An electron around a charged core in a spherical shell with a Robin wall: local-energy bounds

In effective atomic units, H = −½∇² − 0.125/r⁴ − 1/r acts in the 3D continuum region 0.5 < r < 2, with ∂ψ/∂r = −0.25ψ at r = 0.5 and ψ = 0 at r = 2. The core's polarizability is 0.25. Bound E, the second level with ℓ = 2, from both sides. Levels are counted within that sector.

Bounds, including intermediate ones, are rounded outwards (lower ones down, upper ones up). Gaps and shortfalls come from the printed numbers.

Since −0.125/r⁴ − 1/r ≥ −4, and the second level without it is at least 9.746, E ≥ 5.746.

Put r = 0.5 + 1.5x and write the radial function as f(x)/r. On 0 < x < 1,
  Hf = [−(2 + 24x + 108x² + 216x³ + 162x⁴)f″ + (72 + 486x + 486x² − 486x³)f]/(9 + 108x + 486x² + 972x³ + 729x⁴).
The boundary conditions are f′(0) = (21/8)f(0) and f(1) = 0. Any such f with one simple node and a bounded local energy e = Hf/f is the second eigenfunction of H − e, with eigenvalue 0, so E lies between the extremes of e. The node is put at x = 8/17. For e to stay finite, f needs f″(1) = 0 and f″(8/17) = 0.

The simplest choice is f = 20480 + 53760x + 85024x² − 1432700x³ + 2130321x⁴ − 856885x⁵ = (1 − x)(8 − 17x)(2560 + 14720x + 51188x² − 50405x³). Then e = (141808 + 3810056x + 33982368x² + 131441472x³ + 207532746x⁴ + 113938002x⁵ + 24496830x⁶)/(23040 + 408960x + 3294612x² + 14716899x³ + 35607708x⁴ + 35988786x⁵ − 11677608x⁶ − 36745245x⁷), which is least at x = 0 and greatest at x = 1, so 6.15 ≤ E ≤ 12.39.

Degree 7 allows:
  f = (1 − x)(8 − 17x)(64 + 368x + 945x² + 342x³ − 2521x⁴ + 1207x⁵) = 512 + 1344x − 552x² − 14633x³ − 12653x⁴ + 78495x⁵ − 73032x⁶ + 20519x⁷,
  f′ = 1344 − 1104x − 43899x² − 50612x³ + 392475x⁴ − 438192x⁵ + 143633x⁶,
  f″ = −1104 − 87798x − 151836x² + 1569900x³ − 2190960x⁴ + 861798x⁵,
  (9 + 108x + 486x² + 972x³ + 729x⁴)·Hf = 39072 + 547692x + 3392328x² + 9307416x³ − 6698286x⁴ − 79010988x⁵ − 64707894x⁶ + 136131120x⁷ + 105117264x⁸ − 94145490x⁹ − 9972234x¹⁰,
  e = (1628 + 27908x + 225100x² + 1031942x³ + 2467386x⁴ + 2225580x⁵ − 984420x⁶ − 2133540x⁷ − 195534x⁸)/(192 + 3408x + 26451x² + 115398x³ + 292623x⁴ + 363873x⁵ − 24507x⁶ − 538164x⁷ − 221535x⁸ + 293301x⁹).
Expand both polynomials in x^j(1 − x)^(9 − j):
j | numerator | denominator | ratio
0 | 1628 | 192 | 8.48
1 | 42560 | 5136 | 8.29
2 | 506972 | 60627 | 8.36
3 | 3525818 | 412107 | 8.56
4 | 15154114 | 1755522 | 8.63
5 | 40078828 | 4746495 | 8.44
6 | 62808700 | 7797936 | 8.05
7 | 53986802 | 6886560 | 7.84
8 | 21828644 | 2453760 | 8.90
9 | 2666050 | 311040 | 8.57
The denominators are positive, so f has no other zero and e is a weighted mean of the ratios. Rows 7 and 8, rounded outwards, prove 7.83 ≤ E ≤ 8.90. Subdivision sharpens that to 8.20 ≤ E ≤ 8.64, with e least near x = 0.54.

The next level in the sector is Δ ≈ 8.68 higher. Polynomials that share a numerical solution's node, near x = 0.4716, are fitted to flatten e about its energy. Checked exactly, they give:
degree | lower | upper | gap/Δ | seconds
7 | 8.27 | 8.53 | 0.030 | 0.02
9 | 8.393 | 8.407 | 0.0016 | 0.02
11 | 8.39992 | 8.40009 | 2.0e-5 | 0.03
13 | 8.39993 | 8.40008 | 1.7e-5 | 0.04
16 | 8.399997 | 8.400017 | 2.3e-6 | 0.06
19 | 8.4000063 | 8.4000081 | 2.1e-7 | 0.08

At E ≈ 8.400 the eigenfunction's series begins 1 + 2.63x − 0.9x² − 32.3x³ + 6.04x⁴ + 49.4x⁵, and f/512 begins 1 + 2.63x − 1.08x² − 28.6x³ − 24.7x⁴ + 153x⁵. The printed f of degree 7 has ⟨r⟩ ≈ 1.128, against 1.124 for the eigenfunction (both uncertified). Its bounds are 0.051 Δ apart, while its mean energy is only 1.3e-5 Δ above E (from unrounded values). With the node held at 8/17, the fit of degree 19 gives only 8.360 ≤ E ≤ 8.430, a gap of 0.0081 Δ. The comparison bound falls short of the best upper bound by 0.31 Δ (potential's minimum).

Local-energy bounds on the same level as the outer wall moves:
outer wall's r | lower | upper
1.55 | 14.6707 | 14.6708
1.85 | 9.8847 | 9.8848
2 | 8.4000 | 8.4001
2.45 | 5.5775 | 5.5776